Completing the square for a quadratic-plus-quartic potential on the half-line

(a) A particle on the half-line x > 0, with ψ(0) = 0, has H = −d²/dx² + V with V = x⁴/4 − x²/2 (ħ²/2m = 1). E₀ is its lowest energy. Bound E₀ from below by factorizing H, and from above by a trial state.
(b) As in (a), with V = x⁴ − x²/2.

Bounds are rounded outwards (lower ones down, upper ones up). Gaps, and the percentages by which bounds miss, come from the rounded numbers as printed.

(a) Writing ψ = xf(x) makes f a radial function in 3 dimensions, with ∇²f = f″ + 2f′/x and weight x².

For real W(x), integrating ‖f′ + Wf‖² by parts gives H = A†A + U, with A = d/dx + W and U = V + div W − W², where div W = W′ + 2W/x (it is enough to treat f that vanish near x = 0). As A†A ≥ 0, E₀ ≥ inf U, and a number lies under U if the difference can be written with no negative term.

With W = ax, U = x⁴/4 − (a² + 1/2)x² + 3a, and inf U is largest near a = 0.728. For W = 2x/3,
  div W = 2 and W² = 4x²/9
  U = x⁴/4 − 17x²/18 + 2
  U − 359/324 = x⁴/4 − 17x²/18 + 289/324 = (1/4)(x² − 17/9)² ≥ 0
so E₀ ≥ 359/324 > 1.10.

Upper bound. The mean energy of any trial state is at least E₀. The state f = e^(−ax²/2) has ⟨xⁿ⁺²⟩/⟨xⁿ⟩ = (n + 3)/(2a), and kinetic energy 3a/2. So ⟨H⟩ = 3a/2 + 15/(16a²) − 3/(4a), which has a minimum near a = 0.924, and a = 1 gives E₀ ≤ 3/2 + 15/16 − 3/4 = 27/16 < 1.69.

A more flexible state does better. Take f = (1 + 7x²/16)φ with φ = e^(−21x²/32), so that f′/φ = −147x³/256 − 7x/16. Averaging over the normalized φ², ⟨xⁿ⁺²⟩/⟨xⁿ⟩ = 8(n + 3)/21, so ⟨x²⟩ = 8/7, ⟨x⁴⟩ = 320/147, ⟨x⁶⟩ = 2560/441 and ⟨x⁸⟩ = 20480/1029. Then
  norm = ⟨49x⁴/256 + 7x²/8 + 1⟩ = 5/12 + 1 + 1 = 29/12
  kinetic = ⟨21609x⁶/65536 + 1029x⁴/2048 + 49x²/256⟩ = 245/128 + 35/32 + 7/32 = 413/128
  potential = ⟨49x⁸/1024 + 63x⁶/512 − 3x⁴/16 − x²/2⟩ = 20/21 + 5/7 − 20/49 − 4/7 = 101/147
and E₀ ≤ (413/128 + 101/147)/(29/12) = 73639/45472 < 1.62.

So 1.10 ≤ E₀ ≤ 1.62, a gap of 28% of the zero-point energy (1.86). Numerically (uncertified) E₀ ≈ 1.613. On the same scale the lower bound misses it by 28%, and the upper bounds 1.69 and 1.62 by 4.1% and 0.38%. In the numerical state, ⟨A†A⟩ makes up 24% of E₀ − 359/324 and ⟨U − 359/324⟩ the other 76%.

(b) With W = ax, U = x⁴ − (a² + 1/2)x² + 3a, and inf U is largest near a = 1.33. For W = 3x/2,
  div W = 9/2 and W² = 9x²/4
  U = x⁴ − 11x²/4 + 9/2
  U − 13/5 = x⁴ − 11x²/4 + 19/10 = (x² − 11/8)² + 3/320 ≥ 0
so E₀ ≥ 13/5 = 2.6.

With W = bx² + a, U = (1 − b²)x⁴ − (2ab + 1/2)x² + 4bx − a² + 2a/x, and inf U is largest near a = 0.505 and b = 0.965. For W = 19x²/20 + 21/40,
  div W = 19x/5 + 21/(20x) and W² = 361x⁴/400 + 399x²/400 + 441/1600
  U = 39x⁴/400 − 599x²/400 + 19x/5 − 441/1600 + 21/(20x)
  x(U − 157/50) = 39x⁵/400 − 599x³/400 + 19x²/5 − 1093x/320 + 21/20 = (x − 5/6)²[(39/400)x(x − 2)² + (221/400)(x − 8/5)² + 669x/8000 + 61/625] + 643x²/36000 + 187x/57600 ≥ 0
so E₀ ≥ 157/50 = 3.14.

Upper bound. The state f = e^(−ax²/2) has ⟨xⁿ⁺²⟩/⟨xⁿ⟩ = (n + 3)/(2a), and kinetic energy 3a/2. So ⟨H⟩ = 3a/2 + 15/(4a²) − 3/(4a), which has a minimum near a = 1.61, and a = 3/2 gives E₀ ≤ 9/4 + 5/3 − 1/2 = 41/12 < 3.417.

A more flexible state does better. Take f = (1 + 5x²/8)φ with φ = e^(−9x²/8), so that f′/φ = −45x³/32 − x. Averaging over the normalized φ², ⟨xⁿ⁺²⟩/⟨xⁿ⟩ = 2(n + 3)/9, so ⟨x²⟩ = 2/3, ⟨x⁴⟩ = 20/27, ⟨x⁶⟩ = 280/243 and ⟨x⁸⟩ = 560/243. Then
  norm = ⟨25x⁴/64 + 5x²/4 + 1⟩ = 125/432 + 5/6 + 1 = 917/432
  kinetic = ⟨2025x⁶/1024 + 45x⁴/16 + x²⟩ = 875/384 + 25/12 + 2/3 = 1931/384
  potential = ⟨25x⁸/64 + 135x⁶/128 + 3x⁴/8 − x²/2⟩ = 875/972 + 175/144 + 5/18 − 1/3 = 8009/3888
and E₀ ≤ (1931/384 + 8009/3888)/(917/432) < 3.340.

So 3.140 ≤ E₀ ≤ 3.340, a gap of 5.9% of the zero-point energy (3.40). Numerically (uncertified) E₀ ≈ 3.3338. On the same scale the lower bounds 2.600 and 3.140 miss it by 22% and 5.7%, and the upper bounds 3.417 and 3.340 by 2.4% and 0.18%. In the numerical state, and for the last W, ⟨A†A⟩ makes up 6% of E₀ − 157/50 and ⟨U − 157/50⟩ the other 94%.